Density-matrix bounds for aminoborane (H₂BNH₂) as it twists about B–N, (8e, 8o)

The model geometry is planar C2v, with these bond lengths in Å: B–N 1.39; B–H1, B–H2 1.21; N–H3, N–H4 1.01. Angles: H1–B–N 119°, H3–N–B 123°. From there the two halves turn rigidly about B–N, until the dihedral H1–B–N–H3 is θ = 180°, 160°, 140°, 125°, 110°, 100° and 90°. At each point H is the Coulomb Hamiltonian of 8 electrons in the 8 natural orbitals of a ¹A CASSCF/cc-pVDZ solution, with 4 inner orbitals (3 a, 1 b) kept full. This finite model is defined by its integrals in double precision, and its lower bounds say nothing about the continuum.

Orbitals at 180° (C2 labels; main atomic weights):
1 (a): σ(B–N, B–H); B 2s 39%, H1/H2 1s 27%, N 2p 25%
2 (a): σ(B–N); B 2p 36%, H1/H2 1s 25%, N 2p 24%
3 (b): σ(B–H); H1/H2 1s 51%, B 2p 48%
4 (b): π(B–N); N 2p 80%, B 2p 19%
5 (b): π*(B–N); B 2p 62%, N 2p 18%, non-valence 20%
6 (a): σ*(B–N, B–H); B 2s 55%, H1/H2 1s 34%
7 (b): σ*(B–H); H1/H2 1s 48%, B 2p 45%
8 (a): σ*(B–N); B 2p 54%, H1/H2 1s 13%

E(θ) is H's lowest singlet eigenvalue, in millihartree (mEh) from −81.497 hartree. The correlation energy will mean its depth below the restricted Hartree–Fock solution of H that is reached from Φ, the closed-shell determinant of these orbitals with most weight in that state. How do the lower bounds hold up along this path, and do MP2 or coupled cluster fall below them?

Energy bounds are rounded outwards (lower ones down, upper ones up), and MP2, CCSD and CCSD(T) energies towards E. The bounds' gaps, and the percentages that follow, come from the printed numbers.

⟨H⟩ is linear in the one- and two-electron density matrices (the moments), so its minimum under conditions that every state obeys is a lower bound, here certified in interval arithmetic. The minimizing moments are called the optimum. With annihilators a, occupations n = a†a and their total N, ⟨B†B⟩ ≥ 0 for any linear combination B of monomials aa (D), a†a† (Q) or a†a (G). For aaa (T1) or a†aa (T2), the three-electron terms cancel in ⟨B†B + BB†⟩ ≥ 0. The moments are spin-invariant, and obey the sum rules ⟨X(N − 8)⟩ = ⟨XS_z⟩ = 0 for X = 1 or a†a.

Full CI gives the trial state Ψ (¹A), which is numerically exact, so the gaps below are the lower bounds' own slack.
θ | natural occupations | weight of Φ | correlation energy | E ≤
180° | 1.99 1.98 1.98 1.97 0.03 0.02 0.02 0.02 | 0.96 | 74.0 | −74.626
160° | 1.99 1.98 1.98 1.97 0.03 0.02 0.02 0.02 | 0.96 | 73.7 | −68.952
140° | 1.99 1.98 1.98 1.97 0.03 0.02 0.02 0.02 | 0.96 | 72.5 | −52.902
125° | 1.99 1.98 1.98 1.97 0.02 0.02 0.02 0.02 | 0.96 | 70.5 | −36.088
110° | 1.99 1.98 1.98 1.98 0.02 0.02 0.01 0.01 | 0.97 | 67.2 | −18.943
100° | 1.99 1.99 1.98 1.98 0.02 0.02 0.01 0.01 | 0.97 | 65.2 | −10.665
90° | 1.99 1.99 1.98 1.98 0.02 0.02 0.01 0.01 | 0.97 | 64.5 | −7.621

Lower bounds, with each gap as a share of the correlation energy:
θ | DQ | DQG | DQG+T1 | DQG+T1+T2
180° | −259.2 (249%) | −83.64 (12%) | −76.456 (2.5%) | −74.779 (0.21%)
160° | −251.7 (248%) | −77.99 (12%) | −70.793 (2.5%) | −69.104 (0.21%)
140° | −229.7 (244%) | −61.83 (12%) | −54.728 (2.5%) | −53.049 (0.20%)
125° | −205.4 (240%) | −44.50 (12%) | −37.800 (2.4%) | −36.224 (0.19%)
110° | −178.5 (237%) | −25.98 (10%) | −20.398 (2.2%) | −19.058 (0.17%)
100° | −166.9 (240%) | −17.04 (9.8%) | −12.102 (2.2%) | −10.770 (0.16%)
90° | −164.4 (243%) | −14.14 (10%) | −9.147 (2.4%) | −7.725 (0.16%)
mean seconds | 0.2 | 0.3 | 0.6 | 5.3

Next is the DQG optimum, uncertified. An eigenvalue is the least value of a condition's mean square over B with coefficients of norm 1 (– if above −10⁻⁵).
θ | DQG gap | largest difference from Ψ's occupations | T1 eigenvalue | T2 eigenvalue | gap closed by T1
180° | 9.014 | 0.0054 | −0.0062 | −0.011 | 80%
160° | 9.038 | 0.0054 | −0.0062 | −0.011 | 80%
140° | 8.928 | 0.0054 | −0.0063 | −0.011 | 80%
125° | 8.412 | 0.0050 | −0.0064 | −0.010 | 80%
110° | 7.037 | 0.0040 | −0.0056 | −0.0090 | 79%
100° | 6.375 | 0.0030 | −0.0047 | −0.0069 | 77%
90° | 6.519 | 0.0029 | −0.0049 | −0.0072 | 77%

At 180°, Ψ has the leading weights |22220000⟩ 0.959, |22202000⟩ 0.010, |21211001⟩ 0.0039 (digits are occupations of that point's natural orbitals, in order). The DQG optimum violates T1, for example on orbitals 1 [σ(B–N, B–H)], 3 [σ(B–H)], 4 [π(B–N)], 5 [π*(B–N)] and 6 [σ*(B–N, B–H)]. Take B₁ = a₅↑a₃↓a₁↑ and B₂ = a₆↑a₄↑a₃↓ (braces are anticommutators).
rounded mean of | Ψ | DQG
{B₁†, B₁} = n₁↑n₃↓n₅↑ + (1−n₁↑)(1−n₃↓)(1−n₅↑) = 1 − n₁↑ − n₃↓ − n₅↑ + n₁↑n₃↓ + n₁↑n₅↑ + n₃↓n₅↑ | 0.0160 | 0.0155
{B₂†, B₂} = n₃↓n₄↑n₆↑ + (1−n₃↓)(1−n₄↑)(1−n₆↑) | 0.0060 | −0.0003
{B₁†, B₂} = −[n₃↓ + (1−n₃↓)]a†₁↑a†₅↑a₆↑a₄↑ = −a†₁↑a†₅↑a₆↑a₄↑ | 0.0044 | 0.0055
The last column's −0.0003 for B₂ is already impossible, and the cross term makes it worse. For B = B₁ − 2B₂, ⟨B†B + BB†⟩ = 0.0155 − 4×0.0003 − 4×0.0055 = −0.0077, against 0.0224 in Ψ. Alone, this 2×2 block gives E ≥ −83.59, closing 0.6% of the gap.

That optimum also violates T2, for example on orbitals 1 [σ(B–N, B–H)], 4 [π(B–N)] and 7 [σ*(B–H)]. For B = a†₄↓a₇↓a₁↑, {B†, B} = n₁↑(1−n₄↓)n₇↓ + (1−n₁↑)n₄↓(1−n₇↓) = n₄↓ − n₁↑n₄↓ + n₁↑n₇↓ − n₄↓n₇↓ has the mean 0.0042 in Ψ, but −0.0014 in that optimum. Alone, this inequality gains next to nothing.

At 160°, where the DQG gap is largest in mEh, Ψ has the leading weights |22220000⟩ 0.959, |22202000⟩ 0.0096, |21211001⟩ 0.0038. The DQG optimum violates T1, for example on orbitals 1 [σ(B–N, B–H)], 3 [σ(B–H)], 4 [π(B–N)], 5 [π*(B–N)] and 6 [σ*(B–N, B–H)]. Take B₁ = a₅↑a₃↓a₁↑ and B₂ = a₆↑a₄↑a₃↓.
rounded mean of | Ψ | DQG
{B₁†, B₁} = n₁↑n₃↓n₅↑ + (1−n₁↑)(1−n₃↓)(1−n₅↑) = 1 − n₁↑ − n₃↓ − n₅↑ + n₁↑n₃↓ + n₁↑n₅↑ + n₃↓n₅↑ | 0.0155 | 0.0148
{B₂†, B₂} = n₃↓n₄↑n₆↑ + (1−n₃↓)(1−n₄↑)(1−n₆↑) | 0.0062 | 0.0002
{B₁†, B₂} = −[n₃↓ + (1−n₃↓)]a†₁↑a†₅↑a₆↑a₄↑ = −a†₁↑a†₅↑a₆↑a₄↑ | 0.0043 | 0.0053
In the last column the cross term's size exceeds the Cauchy–Schwarz limit √(0.0148×0.0002) = 0.0017. For B = B₁ − 2B₂, ⟨B†B + BB†⟩ = 0.0148 + 4×0.0002 − 4×0.0053 = −0.0056, against 0.0231 in Ψ. Alone, this 2×2 block gives E ≥ −77.97, closing 0.2% of the gap.

That optimum also violates T2, for example on orbitals 1 [σ(B–N, B–H)], 3 [σ(B–H)] and 4 [π(B–N)]. Take B₁ = a†₄↓a₃↑a₁↑ and B₂ = a†₁↓a₄↑a₃↑.
rounded mean of | Ψ | DQG
{B₁†, B₁} = n₁↑n₃↑(1−n₄↓) + (1−n₁↑)(1−n₃↑)n₄↓ = n₄↓ + n₁↑n₃↑ − n₁↑n₄↓ − n₃↑n₄↓ | 0.0130 | 0.0150
{B₂†, B₂} = (1−n₁↓)n₃↑n₄↑ + n₁↓(1−n₃↑)(1−n₄↑) | 0.0039 | −0.0004
{B₁†, B₂} = [n₃↑ + (1−n₃↑)]a†₁↑a†₁↓a₄↓a₄↑ = a†₁↑a†₁↓a₄↓a₄↑ | 0.0020 | 0.0044
The last column's −0.0004 for B₂ is already impossible, and the cross term makes it worse. For B = B₁ − 3B₂, ⟨B†B + BB†⟩ = 0.0150 − 9×0.0004 − 6×0.0044 = −0.0150, against 0.0361 in Ψ. Alone, this 2×2 block gains next to nothing.

At 90°, Ψ has the leading weights |22220000⟩ 0.968, |22111100⟩ 0.0035, |22202000⟩ 0.0025. The DQG optimum violates T2, for example on orbitals 2 [π(B–N)], 4 [mixed], 5, 6 [σ*(B–H)] and 8 [outer]. Take B₁ = a†₅↓a₈↑a₄↑, B₂ = a†₆↓a₅↑a₂↑ and B₃ = a†₅↓a₆↑a₂↑, with {B₁†, B₂} = 0.
rounded mean of | Ψ | DQG
{B₁†, B₁} = n₄↑(1−n₅↓)n₈↑ + (1−n₄↑)n₅↓(1−n₈↑) = n₅↓ − n₄↑n₅↓ + n₄↑n₈↑ − n₅↓n₈↑ | 0.0065 | 0.0087
{B₂†, B₂} = n₂↑n₅↑(1−n₆↓) + (1−n₂↑)(1−n₅↑)n₆↓ | 0.0101 | 0.0070
{B₃†, B₃} = n₂↑(1−n₅↓)n₆↑ + (1−n₂↑)n₅↓(1−n₆↑) | 0.0040 | 0.0015
{B₁†, B₃} = [(1−n₅↓) + n₅↓]a†₄↑a†₈↑a₆↑a₂↑ = a†₄↑a†₈↑a₆↑a₂↑ | −0.0027 | −0.0033
{B₂†, B₃} = −[n₂↑ + (1−n₂↑)]a†₅↑a†₅↓a₆↓a₆↑ = −a†₅↑a†₅↓a₆↓a₆↑ | −0.0030 | −0.0032
For B = B₁ + B₂ + 2B₃, the last column gives ⟨B†B + BB†⟩ = 0.0087 + 0.0070 + 4×0.0015 − 4×0.0033 − 4×0.0032 = −0.0043, against 0.0098 in Ψ. Alone, this 3×3 block, the better of two tried, gives E ≥ −14.12, closing 0.3% of the gap.

MP2, CCSD (iterated from the CISD amplitudes) and CCSD(T) are floating-point values for the same H, on the restricted Hartree–Fock solution that Φ relaxes to.
θ | HOMO–LUMO gap (hartree) | MP2 | CCSD | CCSD(T)
180° | 0.92 | −56.3 | −74.30 | −74.511
160° | 0.91 | −50.6 | −68.63 | −68.838
140° | 0.91 | −34.7 | −52.60 | −52.792
125° | 0.95 | −18.3 | −35.82 | −35.988
110° | 1.00 | −1.9 | −18.73 | −18.858
100° | 0.98 | 5.8 | −10.46 | −10.587
90° | 0.97 | 8.7 | −7.41 | −7.544
All the values shown lie above the upper bounds, and so above E.

One point's lower bound and another's upper bound enclose E(90°) − E(180°), which the trial energies put at 67.005.
conditions | at least | at most | width over that
DQG | −14.14 − (−74.626) = 60.486 | −7.621 − (−83.64) = 76.019 | 23%
DQG+T1 | −9.147 − (−74.626) = 65.479 | −7.621 − (−76.456) = 68.835 | 5.0%
DQG+T1+T2 | −7.725 − (−74.626) = 66.901 | −7.621 − (−74.779) = 67.158 | 0.38%
DQG+T1 proves that 180° is the lowest of these points in this orbital space, whereas DQG cannot rule out 160°.